Lower bounds from spin-reflection positivity for an acyclic C₁₂H₁₄ non-Kekulé diradical in the extended Hubbard model

The molecule is C₁₂H₁₄, with the SMILES [CH2]C=C(C=C)C(=C)C(=C)C([CH2])=C. Its 12 carbons, numbered in that order, have one π orbital each, and the 11 bonds are 1–2–3–4–5, 6–7, 8–9, 10–11, 3–6, 6–8, 8–10 and 10–12. The Hamiltonian is H = −t Σ hᵢⱼ + U Σ nᵢ↑nᵢ↓ + V Σ (nᵢ − 1)(nⱼ − 1), where hᵢⱼ = Σσ (c†ᵢσ cⱼσ + h.c.) hops along a bond. Here t = 1, U = 4 and V = 1 on the bonds, so energies are in units of t.

E(M) is the lowest energy of this finite lattice model with 12 π electrons and Sᶻ = M, that is, with total spin at least M. We certify these energies and the spin gap.

Bounds are rounded outwards (lower ones down, upper ones up), unless marked ≈. Differences and percentages come from the printed numbers, and errors marked < are rounded up.

Atoms 1, 3, 5, 7, 8, 11 and 12 form one sublattice, against five in the other, and we start from half the difference, M = 1. Exchange particles and holes for the down spins, with a sign on one sublattice. A state becomes a 792×792 matrix W, indexed by the occupations a of seven up electrons and b of seven down holes. H acts as L(W) = TW + WT + D∘W, where T is the spinless hopping, ∘ multiplies entries, and D(a, b) = ½Σᵢⱼ Vᵢⱼ(aᵢ − bᵢ)(aⱼ − bⱼ) with Vᵢᵢ = 4. Moving one electron from atom 1 to 2 costs D = 4 − 1 = 3. The matrix V has no eigenvalue below 1.74, so the cross term −a·Vb is minus a Gram matrix.

Replacing a Hermitian W by |W| can't raise that term and changes no other, so some lowest state has W₀ ⪰ 0 (Lieb). If W ≻ 0 and L(W) ⪰ eW, then E(1) tr(W₀W) = tr(W₀L(W)) ≥ e tr(W₀W). This matrix form of Barta's bound needs only 792×792 factorizations for 627,264 amplitudes. The Hückel levels are ±2.251, ±1.795, ±1.161, ±1, ±0.603 and 0 (twice). W = 1 has L(W) = 2T, so the lowest seven give e ≈ 2×(−6.810) = −13.620. The best determinant found gives −6.24391 and a converged Lanczos vector −7.28311. Errors below are measured from the latter, as shares of the correlation energy between the two, 1.03920.

The matrix exp(−βT) is a projected spin-density-wave state, and multiplying its entries by exp(−gD), a Jastrow factor, keeps it positive. With tr W² = 1 and δ = 10⁻⁷ added to the diagonal, the largest e and the Rayleigh quotient bracket E(1) (a dash is below −100):

β | g = 0 | g = 0.05 | g = 0.1 | g = 0.2 | g = 0.3
0.3 | [−9.5, −4.9] | [−9.9, −4.5] | [−10.3, −4.1] | [−11.0, −3.2] | [−11.5, −2.5]
0.5 | [−10.9, −6.1] | [−8.6, −5.9] | [−8.9, −5.5] | [−9.8, −4.7] | [−10.6, −3.8]
0.7 | [−36, −6.34] | [−12.7, −6.44] | [−8.14, −6.34] | [−9.0, −5.7] | [−9.9, −4.7]
1.5 | [–, −5.6] | [−50, −6.32] | [−21, −6.76] | [−8.5, −6.95] | [−8.9, −6.41]
3 | [–, −4.9] | [−68, −5.8] | [−31, −6.47] | [−13.9, −7.05] | [−10.9, −6.80]
10 | [–, −4.6] | [−94, −5.6] | [−84, −6.30] | [−95, −6.97] | [–, −6.80]

The best lower bound here, at β = 0.7 and g = 0.1, errs by 82%, and the best upper bound, at β = 3 and g = 0.2, by 22%. The latter state's own lower bound is worse than that of W = 1. Lanczos vectors grown from W = 1 needn't be positive, so δ is tuned for their lower bounds.

steps | least eigenvalue of W | δ | E(1) ≥ | error | E(1) ≤ | error
4 | −0.03 | 0.1 | −10.04 | 265% | −5.947 | 129%
8 | −0.01 | 0.1 | −8.89 | 155% | −6.961 | 31%
12 | −0.01 | 0.1 | −11.05 | 362% | −7.219 | 6.2%
16 | −0.01 | 0.3 | −11.84 | 438% | −7.2736 | 0.92%
24 | −5×10⁻⁴ | 0.003 | −11.27 | 384% | −7.28298 | 0.013%
32 | −10⁻⁵ | 3×10⁻⁴ | −8.33 | 101% | −7.28311 | <0.0010%

After 101 Lanczos steps, W's eigenvalues begin 0.776, 0.255, 0.233, 0.222 and 0.207, and seven of the 792 are below 10⁻⁷. With δ = 10⁻¹⁰ it proves −7.28312 ≤ E(1) ≤ −7.28311, in 13 s. Other sectors go the same way.

M | size of W | free electrons | E(M) ≥ | E(M) ≤ | E(M) − E(M − 1)
0 | 924 | −13.620 | −7.2832 | −7.2831 | –
1 | 792 | −13.620 | −7.2832 | −7.2831 | [−0.0001, 0.0001]
2 | 495 | −12.414 | −6.6634 | −6.6633 | [0.6197, 0.6199]
3 | 220 | −10.414 | −5.5753 | −5.5752 | [1.0880, 1.0882]
4 | 66 | −8.092 | −4.3417 | −4.3416 | [1.2335, 1.2337]
5 | 12 | −4.502 | −2.3701 | −2.3700 | [1.9715, 1.9717]
6 | 1 | 0.000 | 0.0000 | 0.0000 | [2.3700, 2.3701]

So E(1) belongs to a triplet, no state lies more than 0.0001 below it, and the lowest state of higher spin is 0.6197 to 0.6199 above it, against 1.206 for free electrons.